Raising a lower bound with T1 and T2 operators, a few at a time: 6 electrons in 6 orbitals of the cation [C+]#CO with its C1–C2 bond stretched to 1.40 Å

The cation C₂HO⁺ (SMILES [C+]#CO, with its heavy atoms numbered from the left), with its C1–C2 bond stretched from 1.24 to 1.40 Å. Bond lengths in Å: C2–O 1.21; O–H 1.00. We keep 6 electrons in 6 localized RHF/cc-pVDZ orbitals, and freeze the other 14. Filled in the mean field: 1 = σ(O–H), 2 = π(C2–O), 3 = π(C1–C2). Empty: 4 = π*(C2–O), 5 = π*(C1–C2), 6 = σ*(O–H).

Let a_p and b_p remove an up and a down electron from orbital p, and E_pq = a_p†a_q + b_p†b_q. Then H = Σ h_pq E_pq + ½ Σ (pq|rs) (E_pq E_rs − δ_qr E_ps) is defined by these rounded integrals, with h_pq = h_qp and (pq|rs) = (qp|rs) = (rs|pq). Any others are set to zero. That can drop small repulsion integrals. With that and the rounding, this H is only a model of the active space. Energies are in millihartree.
h11 = −3870, h22 = −3386, h33 = −2352, h44 = −2651, h55 = −2080, h66 = −2429, h12 = 13, h13 = −74, h14 = −10, h15 = −116, h16 = −423, h23 = −6, h24 = 276, h25 = −4, h26 = −4, h35 = 317, h36 = −41, h45 = 7, h56 = −41
(11|11) = 867, (11|22) = 600, (11|33) = 259, (11|44) = 415, (11|55) = 278, (11|66) = 686, (22|22) = 654, (22|33) = 318, (22|44) = 501, (22|55) = 331, (22|66) = 472, (33|33) = 480, (33|44) = 423, (33|55) = 470, (33|66) = 226, (44|44) = 586, (44|55) = 419, (44|66) = 338, (55|55) = 491, (55|66) = 237, (66|66) = 668
(12|12) = 46, (13|13) = 4, (14|14) = 18, (15|15) = 13, (16|16) = 162, (23|23) = 4, (24|24) = 128, (25|25) = 5, (26|26) = 16, (34|34) = 15, (35|35) = 141, (36|36) = 4, (45|45) = 15, (46|46) = 7, (56|56) = 5
(11|13) = −9, (11|14) = 3, (11|15) = 73, (11|16) = 110, (11|24) = −155, (11|35) = −66, (11|36) = 23, (11|45) = −2, (11|46) = 5, (11|56) = 34, (22|12) = −2, (22|13) = 12, (22|14) = 3, (22|15) = 34, (22|16) = 139, (22|24) = −119, (22|25) = 3, (22|35) = −86, (22|36) = 10, (22|46) = 3, (22|56) = 29, (33|13) = 8, (33|15) = −19, (33|16) = 29, (33|24) = 66, (33|35) = −20, (33|36) = −16, (33|56) = −2, (44|13) = 17, (44|14) = −2, (44|16) = 80, (44|24) = 43, (44|35) = −116, (44|36) = −4, (44|56) = 16, (55|13) = 7, (55|15) = −18, (55|16) = 39, (55|24) = 52, (55|35) = 5, (55|36) = −16, (55|56) = −2, (66|13) = −12, (66|14) = 2, (66|15) = 52, (66|16) = −6, (66|24) = −111, (66|35) = −50, (66|36) = 28, (66|45) = −2, (66|46) = 4, (66|56) = 18
(12|14) = −27, (12|26) = 22, (12|34) = 2, (12|45) = −3, (12|46) = −15, (13|15) = −3, (13|16) = 8, (13|24) = 6, (13|35) = −15, (14|16) = 2, (14|24) = −4, (14|25) = −2, (14|26) = −14, (14|35) = 2, (14|46) = 10, (15|16) = 16, (15|24) = −26, (15|35) = −3, (15|36) = 3, (15|56) = 6, (16|24) = −56, (16|35) = −12, (16|36) = −8, (16|56) = 21, (23|25) = −3, (23|34) = 7, (23|45) = −7, (24|25) = −2, (24|35) = −23, (24|36) = −8, (24|46) = −2, (24|56) = −11, (25|34) = −6, (25|45) = 5, (26|46) = −10, (34|45) = −13, (35|36) = −7, (35|56) = −13

E₀ is the lowest energy of this finite-basis H for 6 electrons with total spin 0. ⟨H⟩ is linear in the moments γ_pq = ⟨E_pq⟩ and Γ(pq|rs) = ⟨E_pq E_rs⟩ − δ_qr γ_ps, the spin-free one- and two-electron reduced density matrices (RDMs). As H is real, we can take the state to be real, with γ_pq = γ_qp and Γ(pq|rs) = Γ(rs|pq) = Γ(qp|sr). Minimizing ⟨H⟩ over all values of the moments that meet a chosen set of necessary conditions is a semidefinite program, and gives a lower bound (the variational 2-RDM method, or bootstrap).

Our operators are the excitations E_pq, the triplet excitations M_pq = √6 b_p†a_q, the singlet pairs S_pq = b_q a_p + b_p a_q, the triplet pairs T_pq = √6 a_q a_p, the hole pairs S† and T†, and c_p = √2 a_p and c†. The square roots only clear fractions. Averaging a state over all directions of its spin leaves γ and Γ unchanged, so we always do so, for trial states too. Then γ and Γ determine the averages of our operators' products, through ⟨a_p†a_q⟩ = γ_pq/2, ⟨a_p†b_r†b_s a_q⟩ = [2Γ(pq|rs) + Γ(ps|rq)]/6 and ⟨a_p†a_r†a_s a_q⟩ = [Γ(pq|rs) − Γ(ps|rq)]/6, and the same with a and b exchanged.

The N-representability conditions that we impose are:
- Sum rules, two for the number of electrons and one for the total spin: Σ γ_pp = 6, Σ_r Γ(pq|rr) = 5γ_pq and Σ_r Γ(pr|rq) = −γ_pq.
- The square O†O has ⟨O†O⟩ ≥ 0 for every real combination O of the operators in a chosen basis, so that their moment matrix ⟨A†B⟩ is positive semidefinite. It has a block for each type of operator, and the constant 1 counts as type E. Complete blocks give the P (S, T), Q (S†, T†) and G (E, M) conditions.

For a cubic operator O, the three-body terms cancel in the anticommutator {O†, O} = O†O + OO†, which we take as its square. So ⟨{O†, O}⟩ ≥ 0 is one more condition on the same moments (Erdahl). Cubic operators in the basis get blocks of their own, with entries ⟨{A†, B}⟩. The blocks Ec and Ma hold the products E_pq c_r (spin 1/2) and M_pq a_r (spin 3/2), and if complete they give the T2 condition. Sc and Ta hold S_pq c_r (spin 1/2) and T_pq a_r (spin 3/2), and give T1. Not all are independent, as S_pq c_r + S_qr c_p + S_rp c_q = 0.

This H is small enough to diagonalize, so we do that first. To make a trial state, we take the main kets of the exact lowest state, and optimize and round their amplitudes. This trial state, which we don't normalize, gives an upper bound. In its kets, pq creates the singlet pair a_p†b_q† + a_q†b_p†, and pp creates a_p†b_p†.
ψ = 1000|11 22 33⟩ − 208|11 22 55⟩ − 120|11 33 44⟩ − 75|22 33 66⟩ + 41|11 24 33⟩ + 27|11 44 55⟩ + 22|11 22 56⟩ − 17|11 22 44⟩ + 17|16 24 33⟩ + 16|11 22 35⟩ − 16|11 23 45⟩ + 16|22 55 66⟩ − 13|12 33 46⟩ − 12|11 24 55⟩ + 12|15 24 33⟩ − 9|13 22 55⟩ + 9|33 44 66⟩ + 8|11 24 35⟩ − 8|13 22 66⟩ − 7|11 33 66⟩ − 7|11 35 44⟩ − 7|22 33 44⟩ − 6|16 22 33⟩ − 6|16 33 44⟩ + 5|11 24 36⟩ − 5|15 22 36⟩ − 5|15 33 44⟩ + 5|16 22 35⟩ − 5|22 33 56⟩ + 4|11 26 33⟩ − 4|16 24 55⟩ − 4|22 33 55⟩ − 3|11 22 66⟩ + 3|11 24 56⟩ − 3|11 44 56⟩ + 3|12 46 55⟩ − 3|15 22 66⟩ + 3|16 22 55⟩ − 2|11 26 34⟩ + 2|11 33 45⟩ − 2|44 55 66⟩ − |15 24 66⟩ + |16 24 35⟩ + |23 45 66⟩
Its energy is U ≈ −12681.999, and its correlation energy, counted from its first ket, is 67. The orbitals hold 1.98, 1.96, 1.91, 0.04, 0.09 and 0.02 electrons. By the gap we mean U minus the lower bound, and by a gain or loss a rise or fall of the lower bound. We also use E₀ to judge our progress and decide when to stop.

We start with every linear and quadratic operator in the basis. The bound is then −12688.77.

At each step we look for single operators or small groups that would rule out the current minimizer, and shortlist them, mainly by cheap estimates that use ψ. We try each candidate by solving again, and keep the one that raises the bound most per operator. Those that we show or work through are picked afterwards: the winner, and a sample that favours large gains and violations. Choices are made before rounding, and ties or very near ties are broken arbitrarily. Gains, losses and computed bounds follow from the rounded gaps, so a very small gain or loss shows as zero. Moments, matrix entries, weights and other diagnostics are each rounded from unrounded values, so they can disagree in the last digits, or show as zero when small. Numbers are computed in floating point unless they are called proved. Proved bounds are rounded outwards, and the windows between them come from the printed numbers, as do percentages. By the minimizer we mean the optimal moments, taken near their analytic centre if they aren't unique.

In tables, O combines the new operators, and perhaps some already in the basis, so that its square has a negative average at the minimizer.

Steps 1 to 20, showing only what we keep:
step | gap | add | O | ⟨{O†, O}⟩ | in ψ | gain
1 | 6.77 | M41a6 | M41a6 | −0.015 | 0.0052 | 0.36
2 | 6.41 | M41a5 | M41a6 + 0.2 M41a5 | −0.0082 | 0.0042 | 0.37
3 | 6.04 | M25a6 | M41a6 + 0.1 M41a5 + 0.03 M25a6 | −0.0042 | 0.0042 | 0.26
4 | 5.78 | M11a2 | M41a6 + 0.9 M11a2 + 0.1 M41a5 | −0.0095 | 0.0056 | 0.19
5 | 5.59 | M42a4, M43a5, M53a4 | M42a4 + 0.5 M43a5 + 0.3 M53a4 | −0.020 | 0.015 | 0.59
6 | 5.00 | M21a3 | M43a5 − 0.6 M41a6 + 0.5 M21a3 | −0.012 | 0.020 | 0.43
7 | 4.57 | M45a6 | M41a6 + 0.3 M45a6 + 0.1 M41a5 | −0.0038 | 0.0077 | 0.13
8 | 4.44 | M34a5 | M53a4 + 0.9 M42a4 + 0.2 M34a5 | −0.023 | 0.078 | 0.11
9 | 4.33 | M41a3 | M41a6 − 0.1 M21a3 + 0.1 M41a5 + 0.02 M25a6 − 0.02 M41a3 | −0.0014 | 0.0036 | 0.09
10 | 4.24 | M14a6 | M41a6 + 0.1 M41a5 + 0.04 M45a6 + 0.02 M25a6 − 0.015 M14a6 | −0.00067 | 0.0026 | 0.09
11 | 4.15 | M32a5 | M42a4 + 0.5 M53a4 + 0.1 M32a5 + 0.08 M34a5 | −0.0018 | 0.016 | 0.07
12 | 4.08 | M11a5, M11a6, M31a5, M51a3 | M31a5 − 0.6 M11a5 − 0.6 M11a6 − 0.2 M51a3 | −0.029 | 0.035 | 0.24
13 | 3.84 | M21a4 | M11a6 + 0.5 M11a5 + 0.2 M21a4 | −0.0017 | 0.0027 | 0.07
14 | 3.77 | M61a4 | M42a4 + 0.4 M53a4 + 0.13 M61a4 + 0.09 M32a5 + 0.06 M34a5 | −0.00053 | 0.0093 | 0.06
15 | 3.71 | M22a4, M23a5, M52a3 | M22a4 + 0.7 M32a5 + 0.6 M23a5 − 0.13 M52a3 | −0.015 | 0.030 | 0.17
16 | 3.54 | M12a6 | M22a4 + 0.2 M12a6 + 0.2 M32a5 − 0.02 M52a3 | −0.0013 | 0.0030 | 0.09
17 | 3.45 | M62a6 | M42a4 − 0.9 M62a6 + 0.3 M61a4 + 0.1 M53a4 − 0.02 M14a6 | −0.0069 | 0.0059 | 0.08
18 | 3.37 | M41a4 | M11a6 + 0.5 M11a5 − 0.4 M31a5 − 0.2 M41a4 + 0.19 M21a4 + 0.08 M51a3 | −0.0014 | 0.0057 | 0.07
19 | 3.30 | M65a6 | M11a6 − 0.9 M31a5 + 0.7 M65a6 + 0.19 M51a3 | −0.0039 | 0.028 | 0.06
20 | 3.24 | M31a6, M55a6 | M31a6 + 0.4 M55a6 + 0.2 M31a5 | −0.0062 | 0.0038 | 0.10

The dual solution is a certificate: it writes ⟨H⟩ as the bound plus nonnegative terms, such as weighted squares. A term's slack is its value in ψ, so the slacks add up to the gap and show where the bound, or ψ, falls short. In a tight certificate, an operator's square can therefore have a large weight only if the operator nearly annihilates ψ. A certificate's split into squares isn't unique, so squares that we quote in different places can come from different splits. If a square averages to −v at the minimizer, forcing it up to zero should raise the bound by about kv²/2, where k is its stiffness. A new operator often gains more than that, since it allows other squares too. One extra solve gives the stiffness of every square: 1/k = gᵀ(∇²Φ)⁻¹g, where g is the gradient of that average with respect to the independent moments, and Φ = −μ Σ log det is the interior-point solver's barrier, summed over the blocks and scalar inequalities, at the central path's point with μ = gap/200.

Step 21. The gap is 3.14. We try 48 candidates, and show 9.
Slack in each block or other part of the certificate, leaving out any that rounds to zero: E 1.68, M 0.19, S 0.20, S† 0.17, T 0.10, T† 0.15, Ma 0.65.
(a) The minimizer has Γ(33|66) = 0.013 (0.028 in ψ) and γ66 = 0.020 (0.016 in ψ). For A = T13a6,
⟨{A†, A}⟩ = 6 − 3γ11 − 3γ33 − 3γ66 + Γ(11|33) + Γ(11|66) − Γ(13|31) − Γ(16|61) + Γ(33|66) − Γ(36|63) = −0.0061
So O = A has ⟨{O†, O}⟩ = −0.0061, against 0.0014 in ψ.
Adding T13a6 would give the enlarged matrix the lowest eigenvalue −0.0061, whose eigenvector's square has stiffness 1800, which suggests a gain of 0.03. It gains 0.04.
(b) The minimizer has γ44 = 0.046 (0.038 in ψ) and Γ(22|55) = 0.161 (0.169 in ψ). For A = T24a5,
⟨{A†, A}⟩ = 6 − 3γ22 − 3γ44 − 3γ55 + Γ(22|44) + Γ(22|55) − Γ(24|42) − Γ(25|52) + Γ(44|55) − Γ(45|54) = −0.0061
So O = A has ⟨{O†, O}⟩ = −0.0061, against 0.0014 in ψ.
Adding T24a5 would give eigenvalue −0.0061 and stiffness 1800, so we expect 0.03. It gains 0.04.
(c) The minimizer has Γ(55|66) = 0.020 (0.003 in ψ) and Γ(11|15) = −0.007 (0.003 in ψ; coefficient 146 in ⟨H⟩). For A = M51a6 and B = M11a6,
⟨{A†, A}⟩ = 3γ55 − 2Γ(11|55) + Γ(11|66) − Γ(15|51) − Γ(16|61) − 2Γ(55|66) − Γ(56|65) = −0.0005
⟨{A†, B}⟩ = 3γ15 − 3Γ(11|15) − 2Γ(15|66) − Γ(16|65) = 0.0040, ⟨{B†, B}⟩ = 3γ11 − 3Γ(11|11) − Γ(11|66) − 2Γ(16|61) = 0.007
So O = A − 0.5B has ⟨{O†, O}⟩ = −0.0028, against 0.0040 in ψ.
Adding M51a6 would give eigenvalue −0.0051 and stiffness 3100, so we expect 0.04. It gains 0.06.
Gains from other candidates: M41a2 → 0.05; M51a5, M53a5 and M61a5 → 0.04; M52a5 and M52a6 → 0.06; M61a3 → 0.05; M62a3 → 0.02; T12a3 and T34a5 → 0.03.
We keep M51a6, which takes two electrons from σ(O–H) and σ*(O–H) and puts one into π*(C1–C2). Since M51a6 takes an electron from the nearly empty σ*(O–H), and its adjoint puts an electron into the nearly full σ(O–H), both nearly annihilate ψ, and its square averages to only 0.0027 there. The new certificate has M51a6 in the square of M11a6 + 0.78 M31a6 − 0.73 M51a6 − 0.65 M22a4 + …, with weight 13, and its cross terms with M51a6 supply 59 of the coefficient 146 of Γ(11|15) in ⟨H⟩.

Step 22. The gap is 3.08. We try 48 candidates, and show 7.
The off-diagonal moments that lower the minimizer's energy most, relative to ψ, are Γ(15|24) = 0.078 (0.044 in ψ; coefficient −52 in ⟨H⟩), Γ(11|15) = −0.006 (0.003 in ψ; coefficient 146 in ⟨H⟩), Γ(15|22) = −0.018 (0.002 in ψ; coefficient 68 in ⟨H⟩) and Γ(16|16) = −0.155 (−0.148 in ψ; coefficient 162 in ⟨H⟩).
The minimizer has γ33 = 1.903 (1.912 in ψ) and Γ(22|34) = −0.009 (0.000 in ψ; coefficient 0 in ⟨H⟩). For A = M32a4, B = M42a4, C = M61a4 and D = M53a4,
⟨{A†, A}⟩ = 3γ33 − 2Γ(22|33) + Γ(22|44) − Γ(23|32) − Γ(24|42) − 2Γ(33|44) − Γ(34|43) = 0.0001
⟨{A†, B}⟩ = 3γ34 − 2Γ(22|34) − Γ(23|42) − 3Γ(34|44) = 0.0025, ⟨{B†, B}⟩ = 3γ44 − Γ(22|44) − 2Γ(24|42) − 3Γ(44|44) = 0.0105
⟨{A†, C}⟩ = −2Γ(12|36) − Γ(16|32) = 0.0002, ⟨{B†, C}⟩ = −2Γ(12|46) − Γ(16|42) = −0.021, ⟨{C†, C}⟩ = 3γ66 + Γ(11|44) − 2Γ(11|66) − Γ(14|41) − Γ(16|61) − 2Γ(44|66) − Γ(46|64) = 0.13
⟨{A†, D}⟩ = −3Γ(23|53) = 0.0005, ⟨{B†, D}⟩ = −2Γ(23|54) − Γ(24|53) = −0.037, ⟨{C†, D}⟩ = −2Γ(13|56) − Γ(16|53) = 0.013, ⟨{D†, D}⟩ = 3γ55 + Γ(33|44) − 2Γ(33|55) − Γ(34|43) − Γ(35|53) − 2Γ(44|55) − Γ(45|54) = 0.33
So O = A − 0.5B − 0.1C − 0.06D has ⟨{O†, O}⟩ = −0.0016, against 0.0036 in ψ.
Adding M32a4 would give eigenvalue −0.0023 and stiffness 700, so we expect less than 0.01. It gains 0.00.
Other candidates:
add | lowest eigenvector of the enlarged matrix | eigenvalue −v | eigenvector's square in ψ | k | kv²/2 | gain
M42a6 | 0.7 M11a6 − 0.5 M22a4 + 0.2 M42a4 + 0.1 M42a6 + … | −0.00079 | 0.0021 | 39000 | 0.01 | 0.04
M52a5, M52a6 | 0.6 M42a4 + 0.5 M52a5 − 0.4 M62a6 − 0.3 M52a6 + … | −0.0060 | 0.0077 | 2000 | 0.04 | 0.08
M54a5 | 0.7 M54a5 + 0.3 M23a5 − 0.3 M42a4 + 0.3 M22a4 + … | −0.0052 | 0.0044 | 1000 | 0.01 | 0.03
M61a3 | 0.8 M11a6 + 0.4 M31a6 + 0.2 M55a6 + 0.018 M61a3 + … | −0.0013 | 0.0022 | 32000 | 0.03 | 0.07
T13a6 | T13a6 | −0.0050 | 0.0014 | 2300 | 0.03 | 0.03
T24a5 | T24a5 | −0.0050 | 0.0014 | 2300 | 0.03 | 0.03
We keep M61a3, which takes two electrons from σ(O–H) and π(C1–C2) and puts one into σ*(O–H).

Step 23. The gap is 3.01. We try 48 candidates, and show 5.
Terms with most slack, taking at most one from each block: the square of E33 + 0.96 E55 + 0.88 E24 − 2.87 + … with weight 248 has 0.7; the square of M41a6 − 0.82 M22a4 − 0.43 M23a5 + 0.3 M42a4 + … with weight 52 has 0.22.
Gains from some candidates: M13a6 → 0.07; M24a6 → 0.03; M32a3 → 0.02; M54a5 → 0.03; T13a6 → 0.02.
A larger group can help where its members can't. So when progress is slow, we may also add many of a block's operators at once, and repeatedly drop those that the certificate needs least. Of the groups along the way that are small enough for one step (never over 14) and keep over 15% of the gain that the pruning starts with, we take the one that gains most per operator. Blocks that are hardly violated or lack fewer than four operators are left out. A dash means that the operators added gain too little to be worth pruning, or that pruning left no such group. In blocks Ec and Sc the pruning starts from only 64 of the missing operators.
block | lowest eigenvalue if complete | missing operators | gain from all | group left by pruning | its gain | per operator
Ec | −0.027 | 216 | 2.74 | – | – | –
Ma | −0.018 | 60 | 1.24 | M13a6, M32a4, M42a3, M42a6, M61a6 | 0.27 | 0.054
Sc | −0.025 | 90 | 1.40 | S11c6, S33c5, S33c6, S35c1, S44c5, S55c3 | 0.15 | 0.025
Ta | −0.010 | 20 | 0.34 | T12a3, T13a6, T34a5, T34a6 | 0.14 | 0.035
We keep M13a6, which takes two electrons from π(C1–C2) and σ*(O–H) and puts one into σ(O–H).

Step 24. The gap is 2.936. We try 48 candidates, and show 8.
The minimizer has Γ(22|44) = 0.017 (0.010 in ψ) and Γ(44|55) = 0.015 (0.006 in ψ). For A = M22a4, B = M42a4, C = M52a5 and D = M12a6,
⟨{A†, A}⟩ = 3γ22 − 3Γ(22|22) − Γ(22|44) − 2Γ(24|42) = 0.00861
⟨{A†, B}⟩ = 3γ24 − 3Γ(22|24) − 3Γ(24|44) = 0.00027, ⟨{B†, B}⟩ = 3γ44 − Γ(22|44) − 2Γ(24|42) − 3Γ(44|44) = 0.0111
⟨{A†, C}⟩ = −Γ(24|55) − 2Γ(25|54) = −0.00709, ⟨{B†, C}⟩ = −Γ(44|55) − 2Γ(45|54) = −0.01130, ⟨{C†, C}⟩ = 3γ55 − Γ(22|55) − 2Γ(25|52) − 3Γ(55|55) = 0.0193
⟨{A†, D}⟩ = −2Γ(12|46) − Γ(16|42) = −0.0206, ⟨{B†, D}⟩ = −2Γ(14|46) − Γ(16|44) = −0.0041, ⟨{C†, D}⟩ = −2Γ(15|56) − Γ(16|55) = 0.0010, ⟨{D†, D}⟩ = 3γ11 − 2Γ(11|22) − 2Γ(11|66) − Γ(12|21) − Γ(16|61) + Γ(22|66) − Γ(26|62) = 0.133
So O = A + 0.8B + 0.8C + 0.2D has ⟨{O†, O}⟩ = −0.0012, against 0.0067 in ψ.
Adding M52a5 would give eigenvalue −0.0024 and stiffness 4100, so we expect 0.012. It gains 0.024.
Other candidates:
add | eigenvector | −v | in ψ | k | kv²/2 | gain
M21a2 | 0.4 M21a2 − 0.4 M11a6 + 0.4 M31a5 − 0.4 M51a6 + … | −0.0032 | 0.0057 | 4700 | 0.024 | 0.044
M51a4 | 0.6 M11a2 + 0.5 M42a4 + 0.4 M41a6 − 0.2 M51a4 + … | −0.0021 | 0.0033 | 8700 | 0.019 | 0.032
M52a5, M52a6, M62a5 | 0.5 M52a5 + 0.5 M42a4 − 0.5 M62a6 − 0.4 M52a6 + … | −0.010 | 0.0056 | 2200 | 0.11 | 0.144
M52a6 | 0.6 M42a4 − 0.6 M62a6 + 0.3 M11a2 − 0.3 M52a6 + … | −0.0029 | 0.0062 | 5400 | 0.023 | 0.056
M54a5, M64a5 | 0.7 M54a5 − 0.3 M64a5 + 0.3 M23a5 − 0.3 M43a5 + … | −0.0092 | 0.0080 | 860 | 0.036 | 0.063
S33c5, S33c6, S55c6 | 0.9 S33c6 + 0.4 S33c5 + 0.2 S55c6 | −0.011 | 0.050 | 210 | 0.013 | 0.013
T24a5 | T24a5 | −0.0061 | 0.0014 | 2300 | 0.043 | 0.038
We keep M52a6, which takes two electrons from π(C2–O) and σ*(O–H) and puts one into π*(C1–C2). Since M52a6 takes an electron from the nearly empty σ*(O–H), and its adjoint puts an electron into the nearly full π(C2–O), both nearly annihilate ψ, and its square averages to only 0.048 there. The new certificate has M52a6 in the square of M42a4 − 0.59 M62a6 + 0.53 M11a2 − 0.2 M52a6 + …, with weight 23, and its cross terms with M52a6 supply 9.0 of the coefficient 32 of Γ(44|56) in ⟨H⟩.

Step 25. The gap is 2.880. We try 48 candidates, and show 7.
(a) The minimizer has Γ(55|66) = 0.021 (0.003 in ψ). For A = M51a6, B = M21a2, C = M11a5 and D = M41a4,
⟨{A†, A}⟩ = 3γ55 − 2Γ(11|55) + Γ(11|66) − Γ(15|51) − Γ(16|61) − 2Γ(55|66) − Γ(56|65) = 0.0011
⟨{A†, B}⟩ = −Γ(22|56) − 2Γ(25|62) = 0.0044, ⟨{B†, B}⟩ = 3γ22 − Γ(11|22) − 2Γ(12|21) − 3Γ(22|22) = 0.0255
⟨{A†, C}⟩ = −3Γ(15|65) = −0.0018, ⟨{B†, C}⟩ = −2Γ(12|25) − Γ(15|22) = 0.0020, ⟨{C†, C}⟩ = 3γ11 − 3Γ(11|11) − Γ(11|55) − 2Γ(15|51) = 0.012
⟨{A†, D}⟩ = −Γ(44|56) − 2Γ(45|64) = −0.0008, ⟨{B†, D}⟩ = −Γ(22|44) − 2Γ(24|42) = −0.0229, ⟨{C†, D}⟩ = −2Γ(14|45) − Γ(15|44) = 0.0049, ⟨{D†, D}⟩ = 3γ44 − Γ(11|44) − 2Γ(14|41) − 3Γ(44|44) = 0.037
So O = A − 0.4B + 0.3C − 0.3D has ⟨{O†, O}⟩ = −0.0014, against 0.0039 in ψ.
Adding M21a2 would give eigenvalue −0.0030 and stiffness 4500, so we expect 0.020. It gains 0.036.
(b) The minimizer has Γ(33|66) = 0.012 (0.028 in ψ) and γ66 = 0.021 (0.016 in ψ). For A = T13a6,
⟨{A†, A}⟩ = 6 − 3γ11 − 3γ33 − 3γ66 + Γ(11|33) + Γ(11|66) − Γ(13|31) − Γ(16|61) + Γ(33|66) − Γ(36|63) = −0.008
So O = A has ⟨{O†, O}⟩ = −0.0080, against 0.0014 in ψ.
Adding T13a6 would give eigenvalue −0.0078 and stiffness 2300, so we expect 0.070. It gains 0.052.
Gains from other candidates: M34a6 → 0.044; M54a5 and M64a5 → 0.055; T12a3 and T34a5 → 0.012; T24a5 → 0.052; T34a5 and T34a6 → 0.012.
We keep T13a6, which takes three electrons from σ(O–H), π(C1–C2) and σ*(O–H).

Step 26. The gap is 2.828. We try 48 candidates, and show 9.
The minimizer has γ44 = 0.044 (0.038 in ψ) and γ55 = 0.0899 (0.0875 in ψ). For A = T24a5, B = T34a5 and C = T35a6,
⟨{A†, A}⟩ = 6 − 3γ22 − 3γ44 − 3γ55 + Γ(22|44) + Γ(22|55) − Γ(24|42) − Γ(25|52) + Γ(44|55) − Γ(45|54) = 0
⟨{A†, B}⟩ = −3γ23 + Γ(23|44) + Γ(23|55) − Γ(24|43) − Γ(25|53) = −0.0015, ⟨{B†, B}⟩ = 6 − 3γ33 − 3γ44 − 3γ55 + Γ(33|44) + Γ(33|55) − Γ(34|43) − Γ(35|53) + Γ(44|55) − Γ(45|54) = 0.001
⟨{A†, C}⟩ = −Γ(23|46) + Γ(26|43) = −0.0030, ⟨{B†, C}⟩ = 3γ46 − Γ(33|46) + Γ(34|63) + Γ(45|56) − Γ(46|55) = −0.0031, ⟨{C†, C}⟩ = 6 − 3γ33 − 3γ55 − 3γ66 + Γ(33|55) + Γ(33|66) − Γ(35|53) − Γ(36|63) + Γ(55|66) − Γ(56|65) = 0.005
So O = A + 0.9B + 0.7C has ⟨{O†, O}⟩ = −0.0075, against 0.0068 in ψ.
Adding T24a5, T34a5 and T35a6 would give eigenvalue −0.0050 and stiffness 1600, so we expect 0.020. They gain 0.027, and separately they gain 0.000, 0.006 and 0.012.
Other candidates:
add | eigenvector | −v | in ψ | k | kv²/2 | gain
M34a6 | 0.7 M42a4 − 0.5 M62a6 + 0.3 M41a6 − 0.022 M34a6 + … | −0.0021 | 0.0057 | 9900 | 0.022 | 0.050
M35a6 | 0.6 M31a6 − 0.4 M41a6 + 0.4 M55a6 − 0.014 M35a6 + … | −0.0010 | 0.0025 | 29000 | 0.015 | 0.029
M54a5 | 0.7 M54a5 + 0.4 M22a4 + 0.3 M23a5 − 0.3 M42a4 + … | −0.0065 | 0.0041 | 710 | 0.015 | 0.031
M54a5, M54a6, M64a5 | 0.7 M54a5 − 0.3 M64a5 + 0.3 M22a4 + 0.3 M23a5 + … | −0.011 | 0.0048 | 500 | 0.030 | 0.053
M62a5 | 0.6 M42a4 − 0.6 M62a6 + 0.3 M11a2 − 0.09 M62a5 + … | −0.0014 | 0.0042 | 15000 | 0.015 | 0.033
S33c5, S35c1, S55c6 | 0.9 S33c5 − 0.4 S35c1 + 0.03 S55c6 | −0.0036 | 0.0036 | 1800 | 0.012 | 0.012
T34a5, T34a6, T35a6 | 0.7 T34a5 − 0.5 T13a6 + 0.4 T35a6 − 0.07 T34a6 | −0.0047 | 0.0016 | 3600 | 0.040 | 0.045
T34a5, T35a6 | 0.7 T13a6 − 0.6 T34a5 − 0.5 T35a6 | −0.0038 | 0.0025 | 2900 | 0.021 | 0.023
We keep M34a6, which takes two electrons from π*(C2–O) and σ*(O–H) and puts one into π(C1–C2).

Step 27. The gap is 2.778. We try 48 candidates, and show 5.
Gains from some candidates: M21a2 → 0.034; M54a5 → 0.026; M61a5 → 0.040; S33c5, S35c1 and S55c6 → 0.015; T34a5 and T35a6 → 0.022.
We again add many operators at once and prune them. In blocks Ec and Sc the pruning starts from only 64 of the missing operators.
block | lowest eigenvalue if complete | missing operators | gain from all | group left by pruning | its gain | per operator
Ec | −0.021 | 216 | 2.513 | E11c1, E11c3, E16c6, E23c2, E24c5, E33c1, E33c5, E35c5, E36c5, E44c5, E53c5, E55c1, E55c3, E66c3 | 0.059 | 0.0042
Ma | −0.014 | 57 | 1.009 | M32a4, M42a3, M42a6, M61a6 | 0.162 | 0.041
Sc | −0.019 | 90 | 1.202 | S14c2, S23c4, S25c4, S33c5, S44c3, S44c5, S45c2, S55c3, S55c6 | 0.173 | 0.019
Ta | −0.0075 | 19 | 0.208 | T12a5, T12a6, T45a6 | 0.052 | 0.017
We keep M32a4, M42a3, M42a6 and M61a6.

Step 28. The gap is 2.616. We try 48 candidates, and show 7.
Gains from some candidates: M13a5, M42a5 and M53a5 → 0.032; M21a2 → 0.037; M33a6 → 0.014; M54a5 → 0.020; M64a6 → 0.031; T12a5, T12a6 and T45a6 → 0.065; T13a5 → 0.009.
We again add many operators at once and prune them. In blocks Ec and Sc the pruning starts from only 64 of the missing operators.
block | lowest eigenvalue if complete | missing operators | gain from all | group left by pruning | its gain | per operator
Ec | −0.021 | 216 | 2.351 | E11c3, E22c3, E22c5, E24c5, E35c5, E36c5, E44c5, E53c5, E55c3, E66c3 | 0.066 | 0.0066
Ma | −0.014 | 53 | 0.847 | M21a5, M21a6, M52a4, M52a5, M62a5 | 0.160 | 0.032
Sc | −0.019 | 90 | 1.078 | S15c6, S23c4, S25c4, S33c1, S33c5, S35c1, S44c3, S44c5, S45c2, S55c1, S55c3, S55c6, S66c1 | 0.187 | 0.014
Ta | −0.0070 | 19 | 0.205 | T12a5, T12a6, T45a6 | 0.065 | 0.022
We keep M21a2, which takes two electrons from σ(O–H) and π(C2–O) and puts one into π(C2–O).

Step 29. The gap is 2.579. We try 48 candidates, and show 8.
add | eigenvector | −v | in ψ | k | kv²/2 | gain
M52a5 | 0.6 M43a5 + 0.6 M52a5 + 0.4 M42a4 + 0.3 M23a5 + … | −0.0028 | 0.0039 | 2900 | 0.011 | 0.020
M53a6 | 0.5 M51a6 − 0.5 M31a6 − 0.3 M11a6 + 0.06 M53a6 + … | −0.00059 | 0.0037 | 24000 | 0.004 | 0.016
M54a5 | 0.7 M54a5 + 0.4 M23a5 − 0.4 M43a5 + 0.3 M22a4 + … | −0.0058 | 0.0046 | 860 | 0.014 | 0.026
M62a5 | 0.7 M62a6 − 0.5 M42a4 − 0.3 M11a2 + 0.1 M62a5 + … | −0.0017 | 0.0042 | 12000 | 0.017 | 0.035
M64a6 | 0.7 M41a6 + 0.4 M22a4 − 0.4 M64a6 − 0.2 M43a5 + … | −0.0023 | 0.0023 | 6000 | 0.016 | 0.042
T12a5, T12a6 | 0.9 T12a6 − 0.3 T13a6 + 0.1 T12a5 | −0.0025 | 0.0016 | 4400 | 0.014 | 0.023
T13a4, T34a5, T34a6 | 0.9 T34a5 − 0.3 T13a6 − 0.09 T34a6 − 0.07 T13a4 | −0.0032 | 0.0012 | 7100 | 0.036 | 0.045
T24a5, T24a6 | 0.8 T24a5 − 0.4 T24a6 − 0.3 T13a6 | −0.0015 | 0.0013 | 4300 | 0.005 | 0.010
We keep M64a6, which takes two electrons from π*(C2–O) and σ*(O–H) and puts one into σ*(O–H). The new certificate has M64a6 in the square of M22a4 + 0.89 M41a6 − 0.69 M43a5 − 0.21 M64a6 + …, with weight 23.

At steps 3, 8 and 12 we also tried adding many operators at once and pruning them, but got no better small group. With 40 operators added, the bound is −12684.536 and the gap is 2.537. We stop here, after trying two more steps and undoing them, because they gain little per operator. The first one's best candidate, M41a2, would gain only 0.033. Adding many operators at once and pruning them gives no better small group.

To judge what completing one block would gain, we can add up kv²/2 over the negative eigenvectors that it would have at the last minimizer:
block | lowest eigenvalue | Σ kv²/2 | gain
Ec | −0.020 | 2.8 | 2.272
Ma | −0.015 | 0.50 | 0.768
Sc | −0.017 | 0.63 | 1.004
Ta | −0.0067 | 0.15 | 0.174
Completing every cubic block would leave a gap of 0.264.

To see which of the first 18 choices still matter, we take each out of the final basis in turn:
operators | gain when added | loss if removed now
M41a6 | 0.36 | 1.35
M41a5 | 0.37 | 0.85
M25a6 | 0.26 | 0.178
M11a2 | 0.19 | 0.113
M42a4, M43a5, M53a4 | 0.59 | 0.54
M21a3 | 0.43 | 0.253
M45a6 | 0.13 | 0.133
M34a5 | 0.11 | 0.057
M41a3 | 0.09 | 0.013
M14a6 | 0.09 | 0.070
M32a5 | 0.07 | 0.192
M11a5, M11a6, M31a5, M51a3 | 0.24 | 1.05
M21a4 | 0.07 | 0.351
M61a4 | 0.06 | 0.180
M22a4, M23a5, M52a3 | 0.17 | 0.247
M12a6 | 0.09 | 0.102
M62a6 | 0.08 | 0.137
M41a4 | 0.07 | 0.159

A cheaper search takes the candidate with the highest score per operator at each step, without trying the others. Let −v be the lowest eigenvalue that the candidate's block would have at the minimizer, and s the average in ψ of that eigenvector's square. To offset the factors √6, we divide the violations in blocks Ma and Ta by 1.5 before comparing them. From the same start, each score picks up to 13 operators, and stops sooner if it finds no candidate that fits. These are its picks, and the gap after each:
By the violation v: S34c5 → 6.54; S26c1 → 6.40; S45c3 and S55c2 → 6.14; S44c2 → 5.81; S33c6 and S55c6 → 5.77; S13c5 → 5.71; E41c6 → 5.51; S16c4 → 5.38; S46c3 → 5.24; S33c2 → 5.14; S26c5 → 4.96.
By the relative violation v/(v + s): S34c5 → 6.54; S26c1 → 6.40; S22c4 → 6.25; T12a6 → 6.12; T12a5 → 5.95; S25c1 → 5.72; S35c2 → 5.69; S44c2 → 5.62; S33c2 → 5.47; S14c6 → 5.43; T45a6 → 5.14; S14c5 → 5.05; S25c6 → 4.93.
By their product v²/(v + s): S34c5 → 6.54; S26c1 → 6.40; S44c2 and S55c2 → 6.10; S45c3 → 5.81; E41c6 → 5.68; S16c4 → 5.56; S25c1 → 5.34; S34c1 → 5.20; S25c3 → 5.12; S46c3 → 5.02; S33c2 → 4.88; S14c3 → 4.81.
By the estimate kv²/2, capped at gap × v/(v + s): M41a6 → 6.41; M25a6 → 6.17; M41a5 → 5.78; M42a4, M43a5 and M53a4 → 5.26; M11a2 → 5.00; M21a3 → 4.57; M45a6 → 4.44; E11c5, E22c5, E33c5 and E53c3 → 4.31.
The search above left 4.08 after 13 operators.

The sum-of-squares certificate for the conditions that we chose, rounded to rational numbers and verified in exact arithmetic, proves E₀ ≥ −12684.537. These are some of its main squares:
weight | operator | slack
265 | E33 + 0.98 E55 + 0.66 E24 − 2.93 + … | 0.55
196 | E35 − 0.28 E44 − 0.25 E24 + 0.28 + … | 0.26
108 | M41a6 − 0.22 M23a5 − 0.21 M43a5 + 0.2 M42a4 + … | 0.16
93 | M11a6 + 0.25 M11a5 + 0.19 M65a6 + 0.17 M21a4 + … | 0.14
37 | M22a4 − 0.54 M43a5 + 0.33 M23a5 + 0.29 M32a5 + … | 0.15
33 | M31a6 − 0.68 M32a4 + 0.35 M55a6 + 0.25 M31a5 + … | 0.08
The sum E33 + E55 counts the electrons in π(C1–C2) and π*(C1–C2) together, and that number fluctuates much less than its parts: its variance is 0.0032 in ψ, against 0.17 for E33 alone.

With the trial state, we have proved −12684.537 ≤ E₀ ≤ −12681.999, a window of 2.538, or 3.8% of ψ's correlation energy. Our earlier diagonalization gave E₀ ≈ −12682.147, so the lower bound is off by 2.390 and the upper by 0.148.